TE gap above band 4 of a hexagonal photonic crystal of round holes, with plane group p6mm

Light in the plane of an infinite crystal obeys −∇·(∇H/ε) = (2πν)² H, for the field perpendicular to the plane, where ν is 1 over the vacuum wavelength. The cell is spanned by two unit vectors 120° apart. With centres in fractional coordinates, ε = 1 in discs of radius 0.21 centred at (0, 1/2), (1/2, 0) and (1/2, 1/2); ε = 1 in a disc of radius 0.15 centred at (0, 0); and ε = 12 elsewhere. Bound max ν₄(k) and min ν₅(k) over the Brillouin zone.

Bounds, including that on |k|, are rounded outwards (lower ones down, upper ones up). So are the percentages that bound gap/midgap, which come from the printed bounds on ν.

Wave vectors are listed in the reciprocal basis, so exp(2πi G·r) is periodic for integers G = (h, j), and |G|² = (4/3)[h² + hj + j²]. The discs fill f = 3×π×0.21²/(√3/2) ≈ 0.4799 and π×0.15²/(√3/2) ≈ 0.08162 of the cell. So 1/ε has mean 0.5981 and Fourier coefficients (11/12) × Σ f F S, where F = 2J₁(x)/x at x = 2π|G| × radius, and S is the mean of exp(−2πi G·r) over the centres. These are the first few, with each entry calculated from unrounded values:

G | G² | x | F | S | coefficient
(1, 0) | 4/3 | 1.52, 1.09 | 0.737, 0.859 | −0.333, 1 | −0.0437
(1, 1) | 4 | 2.64, 1.88 | 0.348, 0.617 | −0.333, 1 | −0.0049
(2, 0) | 16/3 | 3.05, 2.18 | 0.211, 0.514 | 1, 1 | 0.1312
(2, 1) | 28/3 | 4.03, 2.88 | −0.039, 0.266 | −0.333, 1 | 0.0255
(3, 0) | 12 | 4.57, 3.26 | −0.109, 0.144 | −0.333, 1 | 0.0268
(2, 2) | 16 | 5.28, 3.77 | −0.131, 0.013 | 1, 1 | −0.0566
(3, 1) | 52/3 | 5.49, 3.92 | −0.124, −0.019 | −0.333, 1 | 0.0169

Write [g] for a function's matrix in the kept plane waves. Ritz's method, with [1/ε], gives upper bounds. By Cauchy–Schwarz, multiplication by a positive g is at least the operator that is [1/g]⁻¹ on those waves and 0 on the rest. Apply that to g = 1/ε − 1/c, with a constant c > 12. The omitted waves then decouple and see ε = c. So replacing [1/ε] by 1/c + [1/g]⁻¹ gives lower bounds, so long as each omitted wave has |k + G|² ≥ cν².

Symmetry and time reversal leave 1/12 of the zone, a triangle with corners Γ = (0, 0), M = (1/2, 0) and K = (1/3, 1/3). There |k| ≤ 0.6667, so c = (least omitted |G| − 0.6667)²/0.82², rounded down, serves up to ν = 0.82. The usual inverse rule, [ε]⁻¹, is the limit c → ∞, which has no such guarantee. Where a coarse search puts the edges:

waves | next G² | c | ν₄ at K | ν₅ at Γ | ν₅ by the inverse rule | time
19 | 28/3 | 8.48 | ≤ 0.863, no lower bound | ≤ 0.968, no lower bound | 0.678 | 4 ms
61 | 76/3 | 28.3 | [0.471, 0.699] | [0.677, 0.932] | 0.716 | 10 ms
199 | 76 | 96.4 | [0.486, 0.559] | [0.714, 0.814] | 0.718 | 76 ms
595 | 676/3 | 306 | [0.488, 0.515] | [0.721, 0.779] | 0.723 | 0.6 s

With 595 waves, the symmetry points and corners have:

k | vacuum ν² | ν₄ | ν₅
Γ | 0, 4/3 (×6) | [0.452, 0.482] | [0.721, 0.779]
M | 1/3 (×2), 1 (×2), 7/3 (×4) | [0.445, 0.474] | [0.773, 0.835]
K | 4/9 (×3), 16/9 (×3) | [0.488, 0.515] | [0.778, 0.840]

The quadratic form is convex in k. So on a triangle, the top Ritz value in the centre's four lowest states is greatest at a corner, and bounds ν₄ from above. Five triangles give ν₄ ≤ 0.551:

corners | its ν there
Γ, (1/4, 0), (1/6, 1/6) | 0.528, 0.490, 0.506
(1/6, 1/6), (1/3, 1/12), K | 0.509, 0.502, 0.551
(1/4, 0), M, (1/6, 1/6) | 0.488, 0.505, 0.518
(1/3, 1/12), (5/12, 1/6), K | 0.508, 0.506, 0.539
(1/3, 1/12), M, (5/12, 1/6) | 0.494, 0.484, 0.512

For ν₅, take the lower-bound form, replace it by its tangent in k at the centre, and add a large penalty, of rank four, on its own four lowest states there. The least eigenvalue is then at most ν₅², and concave in k, so it's least at a corner. Five triangles give ν₅ ≥ 0.716:

corners | its ν there
Γ, (1/8, 0), (1/12, 1/12) | 0.716, 0.725, 0.726
(1/12, 1/12), (1/4, 0), (1/6, 1/6) | 0.725, 0.736, 0.740
(1/8, 0), (1/4, 0), (1/12, 1/12) | 0.725, 0.738, 0.725
(1/6, 1/6), M, K | 0.733, 0.760, 0.761
(1/4, 0), M, (1/6, 1/6) | 0.737, 0.767, 0.730

Now bisect the worst cell repeatedly, each half keeping its parent's bound if that is better.

triangles | max ν₄ ≤ | min ν₅ ≥ | gap/midgap ≥ | time
1 + 1 | 0.612 | 0.648 | 5.7% | 0.3 s
5 + 5 | 0.551 | 0.716 | 26.0% | 1.6 s
20 + 20 | 0.515 | 0.721 | 33.3% | 7.0 s

So 0.515 < ν < 0.721 has no TE mode. Conversely ν₄ ≥ 0.488 at K and ν₅ ≤ 0.779 at Γ, which encloses both edges and limits the ratio to 46.0%. Before rounding, the cutoff's uncertainty in those two levels makes up nearly all of the enclosures' combined width. Those two Ritz states hold 87% and 50% of their electric energy where ε = 12.

With 301 waves and other sizes:

radius | max ν₄ | min ν₅
0.18, 0.12 | [0.432, 0.451] | [0.571, 0.626]
0.2, 0.14 | [0.463, 0.494] | [0.660, 0.734]
0.22, 0.16 | [0.517, 0.602] | [0.778, 0.867]
0.24, 0.18 | [0.608, 0.813] | [0.913, 1.002]

Raising ε anywhere lowers every frequency, so 0.602 < ν < 0.66 stays free of TE modes even if each radius errs independently by up to 0.01.